Exactly solvable pieces for the SU(3) Heisenberg model on a bond-depleted triangular lattice, J = (1, 1/2)

SU(3) spins, each with three colours, sit on an infinite triangular lattice with 1/6 of its bonds removed. Its 2D cell has two sites (A, B), and A(1,0) is A shifted by (1,0) cells. Each cell's five bonds form two symmetry classes:
class 1, J₁ = 1: A–A(1,0) (making chains)
class 2, J₂ = 1/2: A–B, A–B(−1,0), A–B(0,−1), A–B(−1,−1) (making a connected net)
H = Σ J Pᵢⱼ counts each bond once, and Pᵢⱼ swaps two sites' colours. Bound the ground-state energy per site, e.

Decimal bounds are rounded outwards (lower ones down, upper ones up). Gaps and percentages come from the printed numbers.

Let pₖ be the mean of ⟨P⟩ over class k. The classes have 1/2 and 2 bonds per site, so e = (1/2)p₁ + p₂. An operator inequality on a small piece, averaged over its symmetry copies, constrains p₁ and p₂ in any state. Minimizing e under such constraints gives a lower bound. A piece's sites are numbered as listed. The sum C of all swaps within a set equals Σ (column − row) over the boxes of its Young diagram, which has at most three rows, and subsets' diagrams combine by the Littlewood–Richardson rule. Diagrams are given by row lengths, in the order of the C terms.

Single bonds allow −1 ≤ p₁, p₂ ≤ 1, so e ≥ −3/2, with the optimum p = (−1, −1).

Stars.
(a) On the six-arm star {A, B, A(1,0), A(−1,0), B(−1,0), B(0,−1), B(−1,−1)}, P₁₂+P₁₃+P₁₄+P₁₅+P₁₆+P₁₇ = C(1…7) − C(2…7) has minimum −2, at [3,3,1] [3,3] (C = 1, 3), [4,2,1] [4,2] (C = 3, 5) and [5,1,1] [5,1] (C = 7, 9), and next −1. Its bonds 1–3, 1–4 (class 1) and 1–2, 1–5, 1–6, 1–7 (class 2) give 2p₁ + 4p₂ ≥ −2, which the last optimum's −6 violates.
By (a), e = (1/4)(2p₁ + 4p₂) ≥ −1/2, now at p = (0, −1/2).

Simplices gain nothing, as p = (0, −1/2) still satisfies the one inequality kept for these pieces: p₁ + 2p₂ ≥ −3, from equal weights on the triangle {A, B, A(1,0)}.

Complete multipartite pieces.
(b) On the square {A, A(1,0), B, B(0,−1)} (opposite corners first), P₁₃+P₁₄+P₂₃+P₂₄ = C(1…4) − C(3,4) − C(1,2) has minimum −2, at [2,1,1] [2] [1,1] (C = −2, 1, −1) and [2,2] [2] [2] (C = 0, 1, 1), up to swapping like groups of sites, and next 0, for example at [2,1,1] [1,1] [1,1] (C = −2, −1, −1). Its four bonds of class 2 give 4p₂ ≥ −2, which the last optimum's −2 just meets.
They gain nothing, as p = (0, −1/2) still satisfies the one inequality kept for these pieces.

Pieces with weighted inner bonds.
(c) On the 7-site piece {A, A(1,0), B, B(0,−1), A(−1,0), B(−1,0), B(−1,−1)}, P₁₂+P₁₃+P₁₄+P₁₅+P₁₆+P₁₇+P₂₃+P₂₄+P₅₆+P₅₇ = C(1…7) − C(2…7) + C(5…7) − C(6,7) + C(2…4) − C(3,4) has minimum −4, at [3,2,2] [3,2,1] [2,1] [2] [1³] [1,1] (C = −1, 0, 0, 1, −3, −1), [3,3,1] [3,3] [2,1] [2] [2,1] [2] (C = 1, 3, 0, 1, 0, 1) and [4,2,1] [4,2] [2,1] [2] [2,1] [2] (C = 3, 5, 0, 1, 0, 1), up to swapping like groups of sites, and next −3. Its bonds 1–2, 1–5 (class 1) and 1–3, 1–4, 1–6, 1–7, 2–3, 2–4, 5–6, 5–7 (class 2) give 2p₁ + 8p₂ ≥ −4, which the last optimum's −4 just meets.
They gain nothing, as p = (0, −1/2) still satisfies all 16 inequalities kept for these pieces. The others aren't listed here.

Trial states give upper bounds.
A group of n sites, antisymmetrized in n colours, has P = −1 inside. Between groups of n and m sites with s colours in common, ⟨P⟩ = s/(nm).
Colour {A, A(1,0)} with 1,2, {B} with 3 and {B(1,0)} with 3, and repeat by (2,0) and (0,1). Then p₁ = (−1 + 1/2)/2 = −1/4 and p₂ = 0, so e ≤ −1/8 = −0.125.
Colour {A, A(1,0), B(0,−1)} with 1,2,3 and {B, A(0,1), B(0,1)} with 1,2,3, and repeat by (2,−1) and (1,1). Then p₁ = (−1 + 2 × 1/3)/3 = −1/9 and p₂ = (4 × (−1) + 8 × 1/3)/12 = −1/9, so e ≤ −1/6 < −0.1666.
Random colours have e = 1/2, and the second state gains 2/3 on that.

Each row keeps the pieces above it, except in the last column. Gaps run from the exact fractions above to the −1/6 of the second state, relative to that gain.
pieces added | inequalities kept for these pieces (the strongest for each left side) | e ≥ | gap | e ≥ from these and single bonds
single bonds | 4 | −1.5000 | 200% | −1.5000
stars | 6 | −0.5000 | 50% | −0.5000
simplices | 1 | −0.5000 | 50% | −1.5000
complete multipartite pieces | 1 | −0.5000 | 50% | −1.0000
pieces with weighted inner bonds | 16 | −0.5000 | 50% | −0.7500
The last column also rests on:
  for complete multipartite pieces, e = (1/2)p₁ + (1/4)(4p₂) ≥ −1/2 − 1/2 = −1
  for pieces with weighted inner bonds, e = (1/4)p₁ + (1/8)(2p₁ + 8p₂) ≥ −1/4 − 1/2 = −3/4
Of the inequalities kept in all rows together, 20 aren't printed above, as no bound in the table needs them.

So −0.5000 ≤ e ≤ −0.1666. With e ≤ −1/6, single bonds and the lettered inequalities force p₁ ≤ 0.667; −0.500 ≤ p₂ ≤ 0.334.

Varying J₂ alone needs no new inequality. The bound is then a broken line:
J₂ | optimal p | e ≥
0 to 1/2 | (−1, 0) | −1/2
1/2 to 2 | (0, −1/2) | −J₂